A renormalized lower bound for the cluster–Ising chain

Each site n ∈ ℤ has a spin ½, with Pauli matrices Xₙ, Yₙ, Zₙ, and

H = Σₙ [−XₙZₙ₊₁Xₙ₊₂ + 0.25 YₙYₙ₊₁].

Bound the ground-state energy per site, e, by consistent marginals that a matrix-product tensor compresses.

Bounds are rounded outwards (lower ones down, upper ones up). Gaps come from the printed numbers.

Take the matrix-product state with A(↑) = [[−3, 0], [0, 3]] and A(↓) = [[−2, −2], [2, −2]]. On the entries 11, 12, 22 of a symmetric M, its transfer map M → ΣAMAᵀ is [[13, 8, 4], [−4, −9, 4], [4, −8, 13]], with leading eigenvalue 17. Contracting with the fixed point [[0.500, 0], [0, 0.500]] (shown rounded) on both sides gives ⟨XₙZₙ₊₁Xₙ₊₂⟩ = 0.9965 and ⟨YₙYₙ₊₁⟩ = 0.0000, so e ≤ −0.9965. Bond dimension χ = 32 gives e ≤ −1.015687. The best product state found has −0.500000, which puts the correlation energy at about 0.515687. Gaps to −1.015687, in brackets below, are fractions of that.

Minimizing the energy over density matrices of a window whose left and right marginals agree gives e ≥ −1.25001 on 3 sites (45%), −1.031 on 4 (3.0%), −1.031 on 5 (3.0%), −1.031 on 6 (3.0%), −1.0176 on 7 (0.37%) and −1.0176 on 8 (0.37%), the last in 9 s.

Beyond six sites, keep only ω = (1⊗W⊗1)ρ(1⊗W⊗1)ᵀ, of side 4χ², where W sends the inner spins to the product of their matrices: ↑↑ → [[9, 0], [0, 9]], ↑↓ → [[6, 6], [6, −6]], ↓↑ → [[6, −6], [−6, −6]], ↓↓ → [[0, 8], [−8, 0]], and so on. If R and L multiply in one more spin's matrix on the right and on the left, the next length's ω′ ⪰ 0 has tr_right ω′ = (1⊗R)ω(1⊗R)ᵀ and tr_left ω′ = (L⊗1)ω(L⊗1)ᵀ. The state is also averaged over the rotation by π about z, which the six-site ρ must respect. The true state meets all these conditions whatever the tensor, so each entry below is a lower bound on e. A column ends when it stalls, closes the gap or grows costly.

sites | side of ρ | the tensor above | a χ = 3 tensor with energy −1.0062 | a χ = 4 tensor with energy −1.015624
8 | 256 | −1.0176 (0.37%), 0.1 s | −1.0176 (0.37%), 0.2 s | −1.0176 (0.37%), 2 s
12 | 4096 | −1.0176 (0.37%), 0.1 s | −1.01638 (0.13%), 1 s | −1.01599 (0.059%), 11 s
16 | 65536 | not run | −1.01632 (0.12%), 2 s | −1.015750 (0.012%), 20 s
24 | 2²⁴ | not run | −1.01632 (0.12%), 4 s | −1.015746 (0.011%), 49 s

Compression leaves a gap of 0.000059 at best in this table, 32 times smaller than the 0.001913 of eight full sites. A random χ = 2 tensor gives −1.0186 (0.56%) on 12 sites. Altogether −1.015746 ≤ e ≤ −1.015687. The lower bound comes from the table's entry for 24 sites and χ = 4, and the upper from the state with χ = 32, by separate certificates that are not printed.

uncertified mean | optimum on 24 sites, χ = 4 | a trial state of large χ
XₙZₙ₊₁Xₙ₊₂ | 0.9840 | 0.9842
YₙYₙ₊₁ | −0.1269 | −0.1260